Chiral Rabi model with a Stark term: lowest level of a sector

A doublet (σz = ±1, σ₊ = σ₋† = |↑⟩⟨↓|) couples to untruncated oscillators a and b. In units of a's quantum,
H = a†a + b†b + 1.5σz − 0.5σz a†a + 0.2(aσ₊ + a†σ₋) + 0.2(b†σ₊ + bσ₋).
Enclose the lowest energy E among the states that H connects to |0,0,↓⟩ (no quanta in a, none in b).

Bounds and percentage ranges are rounded outwards (lower ends down, upper ends up). Gaps, misses and percentage errors come from the printed numbers.

aσ₊ annihilates |0,0,↓⟩, and b†σ₊ and a†σ₋ alternately generate |0,0,↓⟩, |0,1,↑⟩, |1,1,↓⟩, |1,2,↑⟩, |2,2,↓⟩, …. In this chain d(n) = ⟨n|H|n⟩ and β(n) = ⟨n−1|H|n⟩², counting sites from 0.
|j,j,↓⟩: d(2j) = j + j − 1.5 + 0.5j = 2.5j − 1.5, β(2j) = 0.04j.
|j,j+1,↑⟩: d(2j+1) = j + (j+1) + 1.5 − 0.5j = 1.5j + 2.5, β(2j+1) = 0.04(j+1).
Thus d = −1.5, 2.5, 1, 4, 3.5, 5.5, 6, 7, … and β = 0, 0.04, 0.04, 0.08, 0.08, 0.12, 0.12, 0.16, ….

For any weight q > 0, a link can lower the energy by at most qψ(n)² + (β/q)ψ(n−1)², by a completed square. So H ≥ diag R, with R(n) = d(n) − q(n) − β(n+1)/q(n+1) and q(0) = 0. The weights q(2j) = 1.25j and q(2j+1) = 1.25(j+1) give
R(2j) = 2.5j − 1.5 − 1.25j − 0.032 = 1.25j − 1.532,
R(2j+1) = 1.5j + 2.5 − 1.25(j+1) − 0.032 = 0.25j + 1.218.
So R = −1.532, 1.218, −0.282, 1.468, 0.968, … and E ≥ R(0) = −1.532.

Now keep sites 0 to 3 exact. Beyond site 3, R(n) ≥ R(4) = 0.968 ≥ x = −1.5102, so there the pivots of H − x, eliminated inwards by p(n) = d(n) − x − β(n+1)/p(n+1), are at least q(n). From q(4) = 2.5, rounding down:
p(3): 5.5102 − 0.08/2.5 → 5.4782
p(2): 2.5102 − 0.08/5.4782 → 2.4955
p(1): 4.0102 − 0.04/2.4955 → 3.9941
p(0): 0.0102 − 0.04/3.9941 → 0.0001
All are positive, so E ≥ −1.5102. The state ψ = (20, −1) has Σψ² = 401 and Σdψ² = −600 + 2.5 = −597.5, and the links subtract 2(20√0.04) ≥ 8, so ⟨H⟩ ≤ (−597.5 − 8)/401 ≤ −1.5099.

The coupling lowers the level by S = d(0) − E ≈ 0.0100. Each row is a separate certificate, whose pivots keep more digits than the worked ones.
last site kept | lower (pivots) | upper (chain cut there) | gap/S | time
1 | −1.510056 | −1.509975 | 0.0081 | 3 ms
2 | −1.51001535 | −1.51001482 | 5.3e-5 | 3 ms
3 | −1.5100150586 | −1.5100150571 | 1.5e-7 | 3 ms

The bound −1.532 misses by 220% of S, of which 31% is ⟨R⟩ − R(0) and 69% the dropped squares. Uncertified, ⟨a†a⟩ ≈ 1.61e-5, ⟨b†b⟩ ≈ 0.00252 and ⟨σz⟩ ≈ −0.995.

Second-order perturbation theory about site 0 gives −1.5 − 0.04/4 ≈ −1.510000, which is too high by 0.15% of S. Fourth order adds (0.04/4²)(0.04/4 − 0.04/2.5) ≈ −0.000015, and the sum, −1.510015, is too high by 5.7e-4% to 5.9e-4% of S.

With the couplings scaled by λ, new round weights, and the miss and S taken from each row's upper bound:
λ | bound from the least R | E | its miss/S
0.25 | −1.502000 | [−1.500626, −1.500625] | 220%
0.5 | −1.50800 | [−1.50251, −1.50250] | 220%
1.5 | −1.5600 | [−1.5226, −1.5225] | 167%
2 | −1.6280 | [−1.5403, −1.5402] | 218%
3 | −1.7400 | [−1.5913, −1.5912] | 163%